A ladder of bounds on the lowest ¹A₁, ³A₁ and ³B₂ levels of LiH₂³⁺ (isosceles triangle with apex angle 120°, R = 2.5 bohr)

Two electrons move in the continuum around fixed nuclei: H(1) and H(2) are each a distance R from Li, at an angle of 120°, where R = 2.5. In atomic units Ĥ = h₁ + h₂ + 1/r₁₂, with h = −∇²/2 − 1/r_H(1) − 3/r_Li − 1/r_H(2). Energies omit the nuclear repulsion, 2·3/2.5 + 1/4.33 ≈ 2.631. The point group is C2v, with H(1) at (0, 2.17, −0.75), Li at (0, 0, 0.50) and H(2) at (0, −2.17, −0.75). In each of the sectors ¹A₁ (totally symmetric), ³A₁ and ³B₂ (transforming like y), the levels are E₀ ≤ E₁ ≤ …, with each multiplet counted once. Enclose E₀.

Bounds are rounded outwards (lower ones and ρ down, upper ones up). Percentage gaps come from the printed numbers.

The simplest bound unites the centres. With the hydrogen-like g_A = −∇²/2 − 5/r_A, h = (1/5)g_H(1) + (3/5)g_Li + (1/5)g_H(2), so dropping the repulsion and filling each g's shells gives at least −25 for singlets (1s²) and −15.625 for triplets (1s 2s). The states of h below −0.566 are counted by the eigenvalues above 1 of its Birman–Schwinger kernel. Expanding that in 1950 Sturmians, with a bound on the rest, shows that eigenvalue number 31 is at most 0.98, so there are only 30: 13×a₁ + 7×b₂ + 7×b₁ + 3×a₂. Gaussian orbitals |i⟩ approximate those, and 7×a₁ + 4×b₂ + 3×b₁ + a₂ more allow for correlation. Bounds on their residuals prove h ≥ Σ eᵢ|i⟩⟨i| − 0.566(1 − P), where P projects on all 45. These are the main ones used below, with their radius about the centre of charge, their mean inverse distance from each kind of centre (which shows where they sit) and their e:

orbital | √⟨r²⟩ | ⟨1/r_H(1)⟩ | ⟨1/r_Li⟩ | e
1a₁ | 0.757 | 0.40 | 3.01 | −5.312
2a₁ | 1.89 | 0.58 | 0.69 | −2.124
1b₂ | 1.94 | 0.58 | 0.66 | −2.104
3a₁ | 2.1 | 0.35 | 0.78 | −1.784
2b₂ | 2.5 | 0.57 | 0.58 | −1.461
4a₁ | 2.5 | 0.57 | 0.56 | −1.426
5a₁ | 2.9 | 0.38 | 0.45 | −1.186
3b₂ | 3.4 | 0.35 | 0.41 | −1.093
4b₂ | 3.9 | 0.37 | 0.29 | −0.856

¹A₁ has 20·21/2 (a₁⊗a₁) + 11·12/2 (b₂⊗b₂) + 10·11/2 (b₁⊗b₁) + 4·5/2 (a₂⊗a₂) = 341 configurations. ³A₁ has 20·19/2 (a₁⊗a₁) + 11·10/2 (b₂⊗b₂) + 10·9/2 (b₁⊗b₁) + 4·3/2 (a₂⊗a₂) = 296 configurations. ³B₂ has 20·11 (a₁⊗b₂) + 10·4 (b₁⊗a₂) = 260 configurations. Without repulsion a configuration has its bare energy, the sum of its e. A state with an electron outside P is only known to lie above −5.312 − 0.566 = −5.878, a ceiling on every bound from these orbitals. Bazley's projection restores part of the repulsion: by Cauchy–Schwarz, 1/r₁₂ is at least the operator that is (Q r₁₂ Q)⁻¹ on a set Q of configurations and 0 elsewhere, so that replacement lowers every level.

Alone in Q, a configuration is lifted by 1/⟨r₁₂⟩, which is less than its true ⟨1/r₁₂⟩, while the others stay at their bare energies. The lowest few are:

sector | configuration | bare | ⟨r₁₂⟩ | bare + 1/⟨r₁₂⟩ | ⟨1/r₁₂⟩
¹A₁ | (1a₁)² | −5.312 − 5.312 = −10.624 | 0.7281 | −9.25 | 1.88
¹A₁ | 1a₁ 2a₁ | −5.312 − 2.124 = −7.436 | 1.989 | −6.93 | 0.679
¹A₁ | 1a₁ 3a₁ | −5.312 − 1.784 = −7.096 | 1.739 | −6.52 | 0.785
¹A₁ | 1a₁ 4a₁ | −5.312 − 1.426 = −6.738 | 2.509 | −6.34 | 0.533
³A₁ | 1a₁ 2a₁ | −5.312 − 2.124 = −7.436 | 2.036 | −6.94 | 0.578
³A₁ | 1a₁ 3a₁ | −5.312 − 1.784 = −7.096 | 1.813 | −6.54 | 0.664
³A₁ | 1a₁ 4a₁ | −5.312 − 1.426 = −6.738 | 2.524 | −6.34 | 0.474
³A₁ | 1a₁ 5a₁ | −5.312 − 1.186 = −6.498 | 2.972 | −6.16 | 0.419
³B₂ | 1a₁ 1b₂ | −5.312 − 2.104 = −7.416 | 1.975 | −6.91 | 0.607
³B₂ | 1a₁ 2b₂ | −5.312 − 1.461 = −6.773 | 2.412 | −6.36 | 0.533
³B₂ | 1a₁ 3b₂ | −5.312 − 1.093 = −6.405 | 3.129 | −6.09 | 0.393
³B₂ | 1a₁ 4b₂ | −5.312 − 0.856 = −6.168 | 3.946 | −5.91 | 0.289

With Q made of all configurations of the lowest orbitals (31 s in all), each sector's first two levels are bounded as follows:

orbitals | size of Q in ¹A₁ | E₀ ≥ | E₁ ≥ | size of Q in ³A₁ | E₀ ≥ | E₁ ≥ | size of Q in ³B₂ | E₀ ≥ | E₁ ≥
1 | 1 | −9.251 | −7.436 | 0 | −7.436 | −7.096 | 0 | −7.416 | −6.773
2 | 3 | −9.232 | −7.096 | 1 | −7.096 | −6.945 | 0 | −7.416 | −6.773
3 | 4 | −9.232 | −7.096 | 1 | −7.096 | −6.945 | 2 | −6.909 | −6.773
4 | 5 | −9.230 | −7.096 | 1 | −7.096 | −6.945 | 2 | −6.909 | −6.773
6 | 10 | −9.217 | −6.917 | 4 | −6.945 | −6.738 | 6 | −6.898 | −6.405
9 | 20 | −9.200 | −6.902 | 11 | −6.933 | −6.531 | 11 | −6.898 | −6.405
13 | 34 | −9.196 | −6.897 | 21 | −6.929 | −6.529 | 21 | −6.890 | −6.305
30 | 153 | −9.184 | −6.892 | 123 | −6.925 | −6.514 | 112 | −6.887 | −6.294
37 | 233 | −9.157 | −6.883 | 196 | −6.919 | −6.507 | 184 | −6.882 | −6.278
45 | 341 | −9.016 | −6.863 | 296 | −6.911 | −6.489 | 260 | −6.874 | −6.267

For a normalized ψ of K symmetrized correlated Gaussians, λ = ⟨Ĥ⟩ is an upper bound and r = (Ĥ − λ)ψ is the residual. If λ < ρ ≤ E₁, then (Ĥ − E₀)(Ĥ − ρ) ≥ 0, which gives Temple's E₀ ≥ λ − ‖r‖²/(ρ − λ). Even with half its kinetic energy, h is certified to stay above −10.9. So with T the electrons' kinetic energy and any s > 0, Ĥ + c ≥ (T + s)/2 for c = 21.8 + s/2. Dividing the product by Ĥ + c discounts the residual's short wavelengths, and gives the weighted bound E₀ ≥ λ − μ(ρ + c)/(ρ − λ) for a certified μ ≥ 2⟨r|(T + s)⁻¹|r⟩. Both norms are rounded up far enough to cover the rounding of λ.

¹A₁ has ρ = −6.863, s = 5 and c = 24.3:

K | λ | ‖r‖² | μ | Temple's bound | weighted bound | seconds
2 | −8.691 | 35.9 | 0.395 | −28.4 | −12.459 | 0.1
4 | −8.837 | 23.0 | 0.106 | −20.5 | −9.774 | 0.2
8 | −8.876 | 12.2 | 0.0153 | −14.94 | −9.009 | 0.4
16 | −8.8822 | 5.04 | 0.00186 | −11.38 | −8.8983 | 1
32 | −8.88297 | 1.82 | 0.000143 | −9.784 | −8.88421 | 2.1
64 | −8.8830307 | 0.553 | 8.08×10⁻⁶ | −9.157 | −8.8831005 | 6.2
128 | −8.88303361 | 0.360 | 7.57×10⁻⁷ | −9.062 | −8.88304015 | 19

In the last row ρ − λ = 2.02003361, so the weighted bound subtracts 7.57×10⁻⁷·17.437/2.02003361 ≤ 0.00000654.

³A₁ has ρ = −6.489, s = 5 and c = 24.3:

K | λ | ‖r‖² | μ | Temple's bound | weighted bound | seconds
4 | −6.835 | 17.2 | 0.0910 | −56.6 | −11.520 | 0.2
8 | −6.871 | 7.74 | 0.0292 | −27.2 | −8.233 | 0.4
16 | −6.889 | 5.21 | 0.00706 | −20.0 | −7.204 | 0.8
32 | −6.8936 | 2.79 | 0.00116 | −13.79 | −6.9447 | 2.5
64 | −6.89415 | 0.962 | 9.94×10⁻⁵ | −9.27 | −6.89852 | 6.5
128 | −6.894191 | 0.439 | 1.24×10⁻⁵ | −7.98 | −6.894737 | 19
256 | −6.894195 | 0.329 | 2.45×10⁻⁶ | −7.707 | −6.894303 | 61

In the last row ρ − λ = 0.405195, so the weighted bound subtracts 2.45×10⁻⁶·17.811/0.405195 ≤ 0.000108.

³B₂ has ρ = −6.267, s = 5 and c = 24.3:

K | λ | ‖r‖² | μ | Temple's bound | weighted bound | seconds
4 | −6.789 | 16.7 | 0.0984 | −38.8 | −10.189 | 0.2
8 | −6.839 | 11.1 | 0.0332 | −26.3 | −7.886 | 0.4
16 | −6.855 | 5.07 | 0.00616 | −15.48 | −7.044 | 0.9
32 | −6.8581 | 1.97 | 0.000647 | −10.20 | −6.8779 | 2.3
64 | −6.85844 | 0.818 | 6.26×10⁻⁵ | −8.25 | −6.86035 | 6.4
128 | −6.858465 | 0.407 | 8.08×10⁻⁶ | −7.547 | −6.858712 | 18
256 | −6.8584672 | 0.322 | 2.80×10⁻⁶ | −7.403 | −6.8585526 | 61

In the last row ρ − λ = 0.5914672, so the weighted bound subtracts 2.80×10⁻⁶·18.033/0.5914672 ≤ 0.0000854.

Here are the lower bounds together. In brackets is each one's gap to the best upper bound, relative to the ionization energy (the ion's ground energy, from a separate trial function, less this level's upper bound: −5.301 + 8.883 = 3.582 for ¹A₁, −5.301 + 6.894 = 1.593 for ³A₁, −5.301 + 6.858 = 1.557 for ³B₂).

method | ¹A₁ | ³A₁ | ³B₂
united centres | −25 (450%) | −15.625 (548%) | −15.625 (563%)
bare | −10.624 (49%) | −7.436 (34%) | −7.416 (36%)
Bazley, one configuration | −9.251 (10%) | −7.096 (13%) | −6.910 (3.3%)
Bazley, 45 orbitals | −9.016 (3.7%) | −6.911 (1.1%) | −6.874 (1.0%)
Temple | −9.062 (5.0%) | −7.707 (51%) | −7.403 (35%)
weighted | −8.88304015 (0.00018%) | −6.894303 (0.0068%) | −6.8585526 (0.0055%)
E₀ ∈ | [−8.88304015, −8.88303361] | [−6.894303, −6.894195] | [−6.8585526, −6.8584672]

³A₁ − ¹A₁ is in [1.98873061, 1.98884515], and the first row whose bound on ³A₁ proves that order is "bare". ³B₂ − ¹A₁ is in [2.02448101, 2.02457295], and the first row whose bound on ³B₂ proves that order is "bare". Adding at least 2.630 for the centres puts ¹A₁ above −6.254, at least 0.968 above separated ground-state Li⁺ + H⁺ + H⁺ (at most −(3 − 5/16)² ≤ −7.222, by a screened 1s² trial function). Adding at least 2.630 for the centres puts ³A₁ above −4.265, at least 0.735 above separated ground-state Li²⁺ + H + H⁺ (−9/2 − 1/2 = −5). The lowest triplet is ³A₁, as the same methods give ³B₂ ≥ −6.8585526, ³B₁ ≥ −6.537 and ³A₂ ≥ −6.112. The last trial functions have these means, which are not bounds (Σ runs over the electrons, and equivalent centres are averaged):

state | kinetic energy | r₁₂ | 1/r₁₂ | Σ1/r_H(1) | Σ1/r_Li
¹A₁ | 7.269 | 0.864 | 1.565 | 0.803 | 5.370
³A₁ | 5.314 | 2.35 | 0.486 | 1.020 | 3.551
³B₂ | 5.241 | 2.35 | 0.492 | 1.049 | 3.498